Effective mass along ∇y from the ground state's density, in an orthorhombic lattice with space group Pnnm

In the infinite continuum, H = −∇² + (∇²√ρ)/√ρ has ground state √ρ, where

ρ = 1 + 0.4 C₁ − 0.4 C₂ + 0.8 C₃
C₁ = cos x cos y
C₂ = cos y cos z
C₃ = sin x sin y cos z

The coordinates are the phases of the reciprocal basis vectors, in which ∇² = ∂x² + 1.5∂y² + 2∂z². For small k along ∇y the lowest band is φ|k|². Bound φ = m/m*, which is also a mean-field condensate's superfluid fraction at this density.

Bounds are rounded outwards (lower ones down, upper ones up). Percentages come from the printed numbers.

For periodic u, the state √ρ exp(iκ(y + u)) has energy κ²J, where J = ⟨ρ|∇(y + u)|²⟩ is a mean over the cell. The best u is exact to order κ², so φ = min J/1.5. Subdividing the cell proves 0.07 ≤ ρ ≤ 1.93, so φ ≥ 0.07. By Cauchy–Schwarz, any conserved current also gives a lower bound. A uniform one gives φ ≥ 1/⟨1/ρ⟩ ≥ 0.76, and straight streamlines (Leggett) the mean of each line's harmonic mean, φ ≥ 0.80. At fixed y, ρ averages to 1, so no u(y) improves on φ ≤ 1.

Any u has a residual r = ∇·ρ∇(y + u), and correcting it would lower J by exactly ⟨r (−∇·ρ∇)⁻¹ r⟩. Replacing ρ there by its extremes puts the minimum between J − R/0.07 and J − R/1.93, where R = ⟨r (−∇²)⁻¹ r⟩. These 14 waves are needed, with −∇²f = tf:

wave | t | mean square
f₁ = cos x sin y | 2.5 | 1/4
f₂ = sin y cos z | 3.5 | 1/4
f₃ = sin x cos y cos z | 4.5 | 1/8
f₄ = sin x | 1 | 1/2
f₅ = sin 2x cos z | 6 | 1/4
f₆ = sin 2y | 6 | 1/2
f₇ = sin x cos 2y | 7 | 1/4
f₈ = cos x sin 2y cos z | 9 | 1/8
f₉ = sin x cos 2z | 9 | 1/4
f₁₀ = cos 2x sin 2y | 10 | 1/4
f₁₁ = sin 2x cos 2y cos z | 12 | 1/8
f₁₂ = sin 2y cos 2z | 14 | 1/4
f₁₃ = sin x cos 2y cos 2z | 15 | 1/8
f₁₄ = cos 2x sin 2y cos 2z | 18 | 1/8

∇y·∇C₁ = −1.5 f₁, ∇y·∇C₂ = −1.5 f₂ and ∇y·∇C₃ = 1.5 f₃. So u = 0 has r = −0.6 f₁ + 0.6 f₂ + 1.2 f₃ and R = 0.6²×(1/4)/2.5 + 0.6²×(1/4)/3.5 + 1.2²×(1/8)/4.5 ≈ 0.1017, giving 0.031 ≤ φ ≤ 0.965, which gains nothing from below. Next vary u in f₁, f₂ and f₃.

−∇·(C₁∇f₁) = (3/4) f₆ + (5/4) f₁₀
−∇·(C₂∇f₁) = 2 f₈
−∇·(C₃∇f₁) = (1/2) f₅ − (5/4) f₁₁
−∇·(C₁∇f₂) = (5/2) f₈
−∇·(C₂∇f₂) = (3/4) f₆ + (7/4) f₁₂
−∇·(C₃∇f₂) = −(3/4) f₇ + f₉ − (7/4) f₁₃
−∇·(C₁∇f₃) = f₅ + (7/4) f₁₁
−∇·(C₂∇f₃) = (1/4) f₄ + f₇ + (5/4) f₉ + 2 f₁₃
−∇·(C₃∇f₃) = (3/8) f₆ − (5/8) f₁₀ + (7/8) f₁₂ − (9/8) f₁₄

With coefficients c₁, c₂ and c₃, J = 1.5 + 0.3 c₁ − 0.3 c₂ − 0.3 c₃ + 0.625 c₁² + 0.875 c₂² + 0.5625 c₃². Near its minimum, u = −0.24 f₁ + 0.17 f₂ + 0.27 f₃ has J ≈ 1.3983 and
r = 0.005 f₂ − 0.015 f₃ + 0.027 f₄ − 0.012 f₅ + 0.042 f₆ + 0.21 f₇ − 0.362 f₈ − 0.001 f₉ + 0.255 f₁₀ − 0.429 f₁₁ − 0.07 f₁₂ + 0.454 f₁₃ + 0.243 f₁₄.
Then R ≈ 0.00968 (its largest parts being 20% from f₁₁, 19% from f₈ and 18% from f₁₃), so 0.840 ≤ φ ≤ 0.929. The best u has the symmetry of ∇y·∇ρ, and all such waves up to a cutoff give:

symmetrized waves in u | J/1.5 ≤ | φ ≥ | φ ≤ | width/(1 − φ) | time
4 with t ≤ 4.5 | 0.932 | 0.843 | 0.929 | 112% | 0.9 ms
9 with t ≤ 7.5 | 0.931 | 0.854 | 0.928 | 96% | 4 ms
20 with t ≤ 14.5 | 0.927 | 0.894 | 0.926 | 42% | 1 ms
44 with t ≤ 24.5 | 0.9240 | 0.9174 | 0.9238 | 8.3% | 4 ms
99 with t ≤ 42 | 0.9233 | 0.9219 | 0.9233 | 1.8% | 5 ms
219 with t ≤ 75 | 0.92316 | 0.92289 | 0.92315 | 0.34% | 11 ms
486 with t ≤ 129 | 0.923120 | 0.923085 | 0.923119 | 0.044% | 27 ms

So 1.083283 ≤ m*/m ≤ 1.083324. Second order in ρ − 1 gives 1 − 0.1017/1.5, which is provably too high, by about 12% of 1 − φ. Along ∇x, φ lies in [0.9625, 0.9626], so that direction is lighter. Along ∇z, φ lies in [0.9342, 0.9344], so that direction is lighter.

Changing the modulation gives:

ρ | second order | certified φ
1 + 0.2 C₁ − 0.2 C₂ + 0.4 C₃ | 0.9830 | [0.9826, 0.9827]
1 − 0.4 C₂ + 0.8 C₃ | 0.9562 | [0.9521, 0.9522]
1 + 0.4 C₁ + 0.8 C₃ | 0.9493 | [0.9456, 0.9457]
1 + 0.4 C₁ − 0.4 C₂ | 0.9589 | [0.9557, 0.9558]